A rational local energy for a hindered plane rotor

(a) A plane rotor has H = −d²/dθ² + V with V = −(1/4) cos θ, on 2π-periodic functions and in units of its rotational constant. E₀ is its lowest energy. Bound E₀ by Barta's inequality, with a polynomial factor in the positive function, and by a trial state.
(b) As in (a), with V = −(1/2) cos θ.
(c) As in (a), with V = −cos θ.

Bounds are rounded outwards (lower ones down, upper ones up). Gaps and percentages come from the rounded numbers as printed.

(a) The ground state has no node, so work among states even in θ. With c = cos θ ∈ [−1, 1], V = −c/4.

If ψ > 0 and U = Hψ/ψ, the energy of any gψ is ∫ψ²(g′² + Ug²), so E₀ ≥ inf U.

Take ψ = 1 + 7c/30. Then
  ψ′ = −(7/30) sin θ
  ψ″ = −7c/30
  U = (−7c²/120 − c/60)/(1 + 7c/30)
  (7c + 30)(U + 1/16) = −7c²/4 − c/16 + 15/8 = (1 − c)(7c/4 + 29/16) + 1/16 ≥ 0
so E₀ ≥ −1/16 = −0.0625.

Take ψ = 1 + 49c/200 + 3c²/200. Then
  ψ′ = (−3c/100 − 49/200) sin θ
  ψ″ = −3c²/50 − 49c/200 + 3/100
  U = (−3c³/800 − c²/800 − c/200 − 3/100)/(1 + 49c/200 + 3c²/200)
  (c + 8)(3c + 25)(U + 2/63) = −3c³/4 − 13c²/84 + 5c/9 + 22/63 = (1 − c)[(3/4)(c + 38/63)² + 101/1323] ≥ 0
so E₀ ≥ −2/63 > −0.03175.

Upper bound. The mean energy of any trial state is at least E₀. Take ψ = 1 + c/4, so that ψ′ = −(1/4) sin θ. Averaging over the normalized measure, ⟨cⁿ⁺²⟩/⟨cⁿ⟩ = (n + 1)/(n + 2) and odd moments vanish, so ⟨c²⟩ = 1/2. Then
  norm = ⟨c²/16 + c/2 + 1⟩ = 1/32 + 1 = 33/32
  kinetic = ⟨−c²/16 + 1/16⟩ = −1/32 + 1/16 = 1/32
  potential = ⟨−c³/64 − c²/8 − c/4⟩ = −1/16
and E₀ ≤ (1/32 − 1/16)/(33/32) = −1/33 < −0.03030.

A more flexible state does better. Take ψ = 1 + c/4 + c²/60, so that ψ′ = (−c/30 − 1/4) sin θ. With ⟨c⁴⟩ = 3/8 as well,
  norm = ⟨c⁴/3600 + c³/120 + 23c²/240 + c/2 + 1⟩ = 1/9600 + 23/480 + 1 = 10061/9600
  kinetic = ⟨−c⁴/900 − c³/60 − 221c²/3600 + c/60 + 1/16⟩ = −1/2400 − 221/7200 + 1/16 = 113/3600
  potential = ⟨−c⁵/14400 − c⁴/480 − 23c³/960 − c²/8 − c/4⟩ = −1/1280 − 1/16 = −81/1280
and E₀ ≤ (113/3600 − 81/1280)/(10061/9600) = −1837/60366 < −0.03043.

So −0.03175 ≤ E₀ ≤ −0.03043, a gap of 0.60% of the zero-point energy (0.220). Numerically (uncertified) E₀ ≈ −0.030441. On the same scale the lower bounds −0.06250 and −0.03175 miss it by 15% and 0.60%, and the upper bounds −0.03030 and −0.03043 by 0.064% and 0.0050%.

(b) With c = cos θ ∈ [−1, 1], V = −c/2.

Take ψ = 1 + 2c/5. Then
  ψ′ = −(2/5) sin θ
  ψ″ = −2c/5
  U = (−c²/5 − c/10)/(1 + 2c/5)
  (2c + 5)(U + 3/14) = −c² − c/14 + 15/14 = (1 − c)(c + 15/14) ≥ 0
so E₀ ≥ −3/14 > −0.21429.

Take ψ = 1 + 7c/15 + 17c²/300. Then
  ψ′ = (−17c/150 − 7/15) sin θ
  ψ″ = −17c²/75 − 7c/15 + 17/150
  U = (−17c³/600 − c²/150 − c/30 − 17/150)/(1 + 7c/15 + 17c²/300)
  (17c² + 140c + 300)(U + 85/691) = −17c³/2 + 63c²/691 + 4990c/691 + 2006/691 = (c + 1/2)²(11873/1382 − 17c/2) + (4175/5528)(c + 1) ≥ 0
so E₀ ≥ −85/691 > −0.12302.

Upper bound. Take ψ = 1 + 5c/12, so that ψ′ = −(5/12) sin θ. Averaging over the normalized measure, ⟨cⁿ⁺²⟩/⟨cⁿ⟩ = (n + 1)/(n + 2) and odd moments vanish, so ⟨c²⟩ = 1/2. Then
  norm = ⟨25c²/144 + 5c/6 + 1⟩ = 25/288 + 1 = 313/288
  kinetic = ⟨−25c²/144 + 25/144⟩ = −25/288 + 25/144 = 25/288
  potential = ⟨−25c³/288 − 5c²/12 − c/2⟩ = −5/24
and E₀ ≤ (25/288 − 5/24)/(313/288) = −35/313 < −0.11182.

A more flexible state does better. Take ψ = 1 + 12c/25 + 3c²/50, so that ψ′ = (−3c/25 − 12/25) sin θ. With ⟨c⁴⟩ = 3/8 as well,
  norm = ⟨9c⁴/2500 + 36c³/625 + 219c²/625 + 24c/25 + 1⟩ = 27/20000 + 219/1250 + 1 = 23531/20000
  kinetic = ⟨−9c⁴/625 − 72c³/625 − 27c²/125 + 72c/625 + 144/625⟩ = −27/5000 − 27/250 + 144/625 = 117/1000
  potential = ⟨−9c⁵/5000 − 18c⁴/625 − 219c³/1250 − 12c²/25 − c/2⟩ = −27/2500 − 6/25 = −627/2500
and E₀ ≤ (117/1000 − 627/2500)/(23531/20000) = −2676/23531 < −0.11372.

So −0.12302 ≤ E₀ ≤ −0.11372, a gap of 2.4% of the zero-point energy (0.386). Numerically (uncertified) E₀ ≈ −0.113785. On the same scale the lower bounds −0.21429 and −0.12302 miss it by 26% and 2.4%, and the upper bounds −0.11182 and −0.11372 by 0.51% and 0.017%.

(c) With c = cos θ ∈ [−1, 1], V = −c.

Take ψ = 1 + 3c/5. Then
  ψ′ = −(3/5) sin θ
  ψ″ = −3c/5
  U = (−3c²/5 − 2c/5)/(1 + 3c/5)
  (3c + 5)(U + 5/8) = −3c² − c/8 + 25/8 = (1 − c)(3c + 25/8) ≥ 0
so E₀ ≥ −5/8 = −0.625.

Take ψ = 1 + 3c/4 + c²/5. Then
  ψ′ = (−2c/5 − 3/4) sin θ
  ψ″ = −4c²/5 − 3c/4 + 2/5
  U = (−c³/5 + c²/20 − c/4 − 2/5)/(1 + 3c/4 + c²/5)
  (4c² + 15c + 20)(U + 16/39) = −4c³ + 103c²/39 + 15c/13 + 8/39 = (1 − c)[4(c + 53/312)² + 2183/24336] ≥ 0
so E₀ ≥ −16/39 > −0.411.

Upper bound, from the last function. Averaging over the normalized measure, ⟨cⁿ⁺²⟩/⟨cⁿ⟩ = (n + 1)/(n + 2) and odd moments vanish, so ⟨c²⟩ = 1/2 and ⟨c⁴⟩ = 3/8. Then
  norm = ⟨c⁴/25 + 3c³/10 + 77c²/80 + 3c/2 + 1⟩ = 3/200 + 77/160 + 1 = 1197/800
  kinetic = ⟨−4c⁴/25 − 3c³/5 − 161c²/400 + 3c/5 + 9/16⟩ = −3/50 − 161/800 + 9/16 = 241/800
  potential = ⟨−c⁵/25 − 3c⁴/10 − 77c³/80 − 3c²/2 − c⟩ = −9/80 − 3/4 = −69/80
and E₀ ≤ (241/800 − 69/80)/(1197/800) = −449/1197 < −0.375.

So −0.411 ≤ E₀ ≤ −0.375, a gap of 5.8% of the zero-point energy (0.622). Numerically (uncertified) E₀ ≈ −0.3785. On the same scale the lower bounds −0.625 and −0.411 miss it by 40% and 5.2%, and the upper by 0.56%.